Sharing the kinetic energy among the terms of the potential −4/√r + 4r⁴ + r⁶

In the continuum in three dimensions, H = −∇² + V(r) (ħ = 1, mass ½), with V(r) = −4/√r + 4r⁴ + r⁶. Bound the lowest level E for ℓ = 0, ℓ = 1 and ℓ = 3 by splitting H into three one-term problems. Errors, in brackets, are relative to the kinetic energy.

Bounds are rounded outwards (lower ones down, upper ones up), and the scaled levels ε are rounded down. Errors come from the printed numbers.

Give each term a share x of T = −∇². The lowest level of a sum is at least the sum of the lowest levels, which by scaling are 4^(4/3) ε/x^(1/3) for −4/√r, 4^(1/3) x^(2/3) ε for 4r⁴ and x^(3/4) ε for r⁶. Each ε is the level for coefficients of unit size. It depends on λ, where the centrifugal term is (λ² − ¼)/r². Validated node counts bound ε from below. The best shares make ⟨T⟩ equal in the pieces' own ground states. Next, λ²/r² can have its own shares y, so that a piece's kinetic part is proportional to x(−d²/dr² − 1/(4r²)) + yλ²/r², and its own λ is λ√(y/x). The best y make the pieces agree on ⟨1/r²⟩ too. Moments are uncertified, as is a piece's slack, which is its energy in the true state minus its lowest level. Errors are measured from the middle of the true level's interval.

For ℓ = 0, λ = 0.5, and the true level has 1.1345 < E < 1.1346, ⟨T⟩ ≈ 4.99 and ⟨1/r²⟩ ≈ 6.65. With ε = −0.438042, 3.79967 and 4.33859, equal shares give −4.011 + 2.900 + 1.903, or E ≥ 0.79 (6.9%), and ⟨T⟩ ≈ 4.01, 5.80 and 4.28. Shares 0.284, 0.531 and 0.185 give −4.231 + 3.955 + 1.224, or E ≥ 0.94 (3.9%), with ⟨T⟩ ≈ 4.97, 4.97 and 4.96, and ⟨1/r²⟩ ≈ 8.81, 5.99 and 5.64. With both kinds of share:
term | x | y | own λ | ε | level | ⟨1/r²⟩ | share of slack
−4/√r | 0.19 | 0.454 | 0.77290 | −0.379057 | −4.18665 | 6.80 | 78%
4r⁴ | 0.59 | 0.415 | 0.41934 | 3.55489 | 3.96961 | 6.80 | 8%
r⁶ | 0.22 | 0.131 | 0.38583 | 3.9224 | 1.26000 | 6.80 | 14%
This sums to E ≥ 1.042 (1.9%), so y removes 52% of the error. The radial function exp(−½(r/b)²) has ⟨H⟩ ≈ 1.5/b² − 4.09106/√b + 15b⁴ + 13.125b⁶. At b = 0.545 that is 5.0501 − 5.5416 + 1.3234 + 0.3439, so E ≤ 1.176 (0.83%). The radial function exp(−½(r/b)^2.2) has ⟨H⟩ ≈ 1.75163/b² − 4.21496/√b + 10.7005b⁴ + 7.5671b⁶. At b = 0.593 that is 4.9812 − 5.4735 + 1.3232 + 0.3290, so E ≤ 1.160 (0.51%).

For ℓ = 1, λ = 1.5, and the true level has 7.7362 < E < 7.7363, ⟨T⟩ ≈ 8.90 and ⟨1/r²⟩ ≈ 2.25. With ε = −0.286611, 7.10844 and 8.46549, equal shares give −2.625 + 5.425 + 3.714, or E ≥ 6.51 (14%), and ⟨T⟩ ≈ 2.62, 10.8 and 8.36. Shares 0.134, 0.606 and 0.26 give −3.556 + 8.081 + 3.082, or E ≥ 7.60 (1.5%), with ⟨T⟩ ≈ 8.85, 8.89 and 8.89, and ⟨1/r²⟩ ≈ 2.78, 2.21 and 2.11. With both kinds of share:
term | x | y | own λ | ε | level | ⟨1/r²⟩
−4/√r | 0.056 | 0.187 | 2.7411 | −0.210777 | −3.4982 | 2.26
4r⁴ | 0.634 | 0.581 | 1.4359 | 6.88265 | 8.0631 | 2.26
r⁶ | 0.31 | 0.232 | 1.2976 | 7.56475 | 3.1428 | 2.26
This sums to E ≥ 7.707 (0.33%), so y removes 79% of the error. The radial function r exp(−½(r/b)^2.4) has ⟨H⟩ ≈ 3.53605/b² − 3.67366/√b + 17.0419b⁴ + 12.59b⁶. At b = 0.63 that is 8.9092 − 4.6284 + 2.6846 + 0.7872, so E ≤ 7.753 (0.19%).

For ℓ = 3, λ = 3.5, and the true level has 22.3750 < E < 22.3751, ⟨T⟩ ≈ 18.6 and ⟨1/r²⟩ ≈ 1.13. With ε = −0.184006, 14.9234 and 18.9027, equal shares give −1.69 + 11.39 + 8.29, or E ≥ 17.9 (24%), and ⟨T⟩ ≈ 1.69, 22.8 and 18.7. Shares 0.055, 0.609 and 0.336 give −3.0723 + 17.0203 + 8.3422, or E ≥ 22.290 (0.46%), with ⟨T⟩ ≈ 18.6, 18.6 and 18.6, and ⟨1/r²⟩ ≈ 1.29, 1.13 and 1.10. With both kinds of share:
term | x | y | own λ | ε | level | ⟨1/r²⟩
−4/√r | 0.017 | 0.067 | 6.9483 | −0.122638 | −3.0285 | 1.13
4r⁴ | 0.593 | 0.613 | 3.5585 | 15.1718 | 16.9991 | 1.13
r⁶ | 0.39 | 0.32 | 3.1704 | 17.0056 | 8.3925 | 1.13
This sums to E ≥ 22.363 (0.065%), so y removes 86% of the error. The radial function r³ exp(−½(r/b)^2.5) has ⟨H⟩ ≈ 7.49838/b² − 3.20816/√b + 35.0583b⁴ + 32.2839b⁶. At b = 0.634 that is 18.6547 − 4.0291 + 5.6643 + 2.0966, so E ≤ 22.387 (0.064%).